Quantum free energy of an ion in a soft cubic cage at T = 1/2

With ħ and Boltzmann's constant 1, H = (p_x² + p_y² + p_z²)/2 + V on the whole of space, and V = −x² − y² − z² + (1/2)(x² + y² + z²)² + x⁴ + y⁴ + z⁴. Bound F = −T ln Z, where Z = tr e^(−H/T).

Bounds are rounded outwards (lower ones down, upper ones up), and the gaps between them come from the printed numbers, unless stated otherwise.

Expanded, V = (3/2)x⁴ + x²y² + x²z² + (3/2)y⁴ + y²z² + (3/2)z⁴ − x² − y² − z².

Take a Gaussian state centred at 0 with covariances [3/11, 0, 0; 0, 3/11, 0; 0, 0, 3/11] in position and [1, 0, 0; 0, 1, 0; 0, 0, 1] in momentum. By Wick, ⟨x⁴⟩ = 27/121, ⟨x²y²⟩ = 9/121, ⟨x²z²⟩ = 9/121, ⟨y⁴⟩ = 27/121, ⟨y²z²⟩ = 9/121, ⟨z⁴⟩ = 27/121, ⟨x²⟩ = 3/11, ⟨y²⟩ = 3/11 and ⟨z²⟩ = 3/11, so ⟨H⟩ = 3/2 + 81/242 + 9/121 + 9/121 + 81/242 + 9/121 + 81/242 − 3/11 − 3/11 − 3/11 = 21/11. The covariances' product has eigenvalues (n + ½)² = 3/11, 3/11, 3/11, and those Bose occupations give the entropy S = Σ[(n + 1)ln(n + 1) − n ln n] ≈ 0.3213. Any state has ⟨H⟩ − TS ≥ F (Gibbs–Bogoliubov), so F ≤ 1.7485.

Oscillator states |n,m,l⟩ of frequencies 2, 2 and 2 have ⟨H⟩ = (9/16)n² + (1/4)nm + (1/4)nl + (9/16)m² + (1/4)ml + (9/16)l² + (21/16)n + (21/16)m + (21/16)l + 57/32, whose lowest values are 1.781, 3.656, 3.656, 3.656, 5.781, 5.781, 5.781. By Peierls's inequality their Boltzmann factors sum to at most Z, so all those with n, m, l ≤ 9 together give F ≤ 1.7467.

From below, V = x² + y² + z² − 6/5 + P with P = (1/2)(x² + y² + z² − 6/5)² + (x² − 2/5)² + (y² − 2/5)² + (z² − 2/5)² ≥ 0. Dropping P lowers every level, and leaves a harmonic well with floor −6/5 and ω² = 2, 2, 2. The floor plus Σ T ln(2 sinh(ω/2T)), about −1.20000 + 0.67664 + 0.67664 + 0.67664, gives F ≥ 0.8299.

Another split, picked for its gap in a larger basis, is V = (16/3)x² + (16/3)y² + (16/3)z² − 217/18 + P with P = (1/2)(x² + y² + z² − 11/3)² + (x² − 4/3)² + (y² − 4/3)² + (z² − 4/3)². Now keep P, and let Π project on the harmonic well's states of few quanta. The levels of ΠHΠ bound F from above. Replacing P by the smaller PΠ(ΠPΠ)⁻¹ΠP (Bazley–Fox) bounds it from below, and changes only finitely many harmonic levels, so the rest sum exactly. Gaps are relative to the estimated mean energy above V's minimum, Δ ≈ 2.15.
quanta | states | F ≥ | F ≤ | gap/Δ | time
1 | 4 | −1.664 | 2.341 | 186% | <0.01 s
2 | 10 | 0.846 | 1.737 | 41% | <0.01 s
3 | 20 | 1.613 | 1.707 | 4.4% | 0.01 s
4 | 35 | 1.6638 | 1.6730 | 0.43% | 0.02 s
6 | 84 | 1.6671 | 1.6683 | 0.056% | 0.06 s
8 | 165 | 1.667464 | 1.667556 | 0.0043% | 0.2 s
11 | 364 | 1.6674889 | 1.6674937 | 0.00022% | 0.9 s
14 | 680 | 1.6674900 | 1.6674902 | 9.3×10⁻⁶% | 4 s
With 20 states the first levels lie in [1.66, 1.75], [3.47, 3.54], [3.47, 3.54], [3.47, 3.54], [4.29, 6.16], [4.29, 6.16], [4.29, 6.16]. With the first split, 84 states would leave an unrounded gap of 1.2% of Δ. That split's harmonic bound beats the first row's lower bound.

These are the bounds on F over a range of temperatures, with each simple method's parameters chosen anew.
T | harmonic: F ≥ | 680 states | Gaussian: F ≤ | Peierls: F ≤
1 | 0.158 | [1.220, 1.221] | 1.365 | 1.347
1/2 | 0.829 | [1.667, 1.668] | 1.749 | 1.747
1/4 | 0.925 | [1.707, 1.708] | 1.782 | 1.780
1/8 | 0.929 | [1.708, 1.709] | 1.782 | 1.779